Casimir bounds for Fe₈ as an 8-site fragment of the square lattice

All 8 sites are Fe³⁺ (s = 5/2). H = Σ J Sᵢ·Sⱼ over 8 bonds (model values, cm⁻¹):
J = 60 on 1–2, 1–5, 2–6, 3–4, 4–5, 5–6, 6–7, 7–8
Bound E₀, the lowest of its 1,679,616 energies, by splitting H into solvable pieces.

Bounds are rounded outwards (lower ones down, upper ones up). Gaps, the slack and its shares come from the printed numbers.

If H is a sum of pieces, E₀ is at least the sum of their lowest eigenvalues. S(A) sums the spins on the sites A, so S(A)² = Σ s(s+1) + 2Σ Sᵢ·Sⱼ. Two such spins of sizes a and b, coupled to c (written a ⊗ b → c), have S(A)·S(B) = [c(c+1) − a(a+1) − b(b+1)]/2. Images are under (1 2)(3 8)(4 7)(5 6).

Minimizing each bond, E₀ ≥ −8×60×(5/2)×(5/2 + 1) = −4200. That would need S₅·S(1,4,6) = −3×8.75 = −26.25, below its minimum −21.25.

A star is a site with some of its neighbours. A linear program shares the couplings among stars:
  30 S₁·S(2,5) ≥ −30×(5/2)×(5 + 1) = −450; likewise S₂·S(1,6)
  60 S₄·S(3,5) ≥ −60×(5/2)×(5 + 1) = −900; likewise S₇·S(6,8)
  30 S₅·S(1,6) ≥ −30×(5/2)×(5 + 1) = −450; likewise S₆·S(2,5)
Pairs in several pieces get their full J: 2×30 = 60 on 1–2, 1–5, 5–6 (and pairs equivalent by symmetry). So E₀ ≥ −2×450 − 2×900 − 2×450 = −3600. Bicliques such as S(1,6)·S(2,5) gain nothing.

Any state's mean energy bounds E₀ from above. A collinear state with 2, 3, 5, 7 down satisfies every bond and gives −8×375 = −3000. In a coupled state Sᵢ acts as gᵢS(A) (projection theorem), with g = 1 at first. Joining A to B adds the energy K times the product S(A)·S(B), where K = Σ J gᵢgⱼ over the bonds between them:
  Align S(3,5) to 5: g = 1/2.
  Align S(6,8) to 5: g = 1/2.
  S(3,5) with S₄, 5 ⊗ 5/2 → 5/2: product (8.75 − 30 − 8.75)/2 = −15, K = 2×60×(1/2) = 60, energy −900; g scales by (30 − 15)/8.75 = 12/7 and −5/7.
  S₂ with S(3,4,5), 5/2 ⊗ 5/2 → 5: product (30 − 8.75 − 8.75)/2 = 6.25, K = 0, energy 0; g scales by 1/2 and 1/2.
  S(6,8) with S₇, 5 ⊗ 5/2 → 5/2: product (8.75 − 30 − 8.75)/2 = −15, K = 2×60×(1/2) = 60, energy −900; g scales by (30 − 15)/8.75 = 12/7 and −5/7.
  S₁ with S(6,7,8), 5/2 ⊗ 5/2 → 5: product (30 − 8.75 − 8.75)/2 = 6.25, K = 0, energy 0; g scales by 1/2 and 1/2.
  S(1,6,7,8) with S(2,3,4,5), 5 ⊗ 5 → 0: product (0 − 30 − 30)/2 = −30, K = 60×(1/2)×(1/2) + 2×60×(3/7)×(1/2) + 60×(3/7)×(3/7) = 2535/49, energy −76050/49.
So E₀ ≤ −2×900 − 76050/49 < −3352.0, with S = 0.

method | certified E₀ | relative gap to −3457.5
8 bonds | ≥ −4200.0 | 21%
+ 12 stars | ≥ −3600.0 | 4.1%
+ 1 biclique | ≥ −3600.0 | 4.1%
+ mixtures of S(A)², S(B)², S(A)·S(B) (0.1 s) | ≥ −3600.0 | 4.1%
SDP, ⟨O†O⟩ ≥ 0 for O linear in the spins (16 moments, <0.1 s) | ≥ −4200.1 | 21%
SDP, O quadratic (230 moments, 0.2 s) | ≥ −3463.4 | 0.17%
collinear | ≤ −3000.0 | 13%
coupled | ≤ −3352.0 | 3.1%
matrix-product state (80 multiplets kept, S = 0, 0.9 s) | ≤ −3457.5 | 0

Uncertified ⟨Sᵢ·Sⱼ⟩, averaged over images, in the matrix-product state (coupled state in brackets): −7.48 (−7.50) on 1–2, −7.09 (−6.43) on 1–5, −7.92 (−7.50) on 3–4, −6.67 (−7.50) on 4–5, −6.78 (−5.51) on 5–6. The last split's slack, −3457.5 + 3600 = 142.5, divides among its pieces by how far their means in that state (from unrounded correlations) exceed their minima:
piece | mean | minimum | share with images
30 S₅·S(1,6) | −416 | −450 | 48%
60 S₄·S(3,5) | −875.6 | −900 | 34%
30 S₁·S(2,5) | −437 | −450 | 18%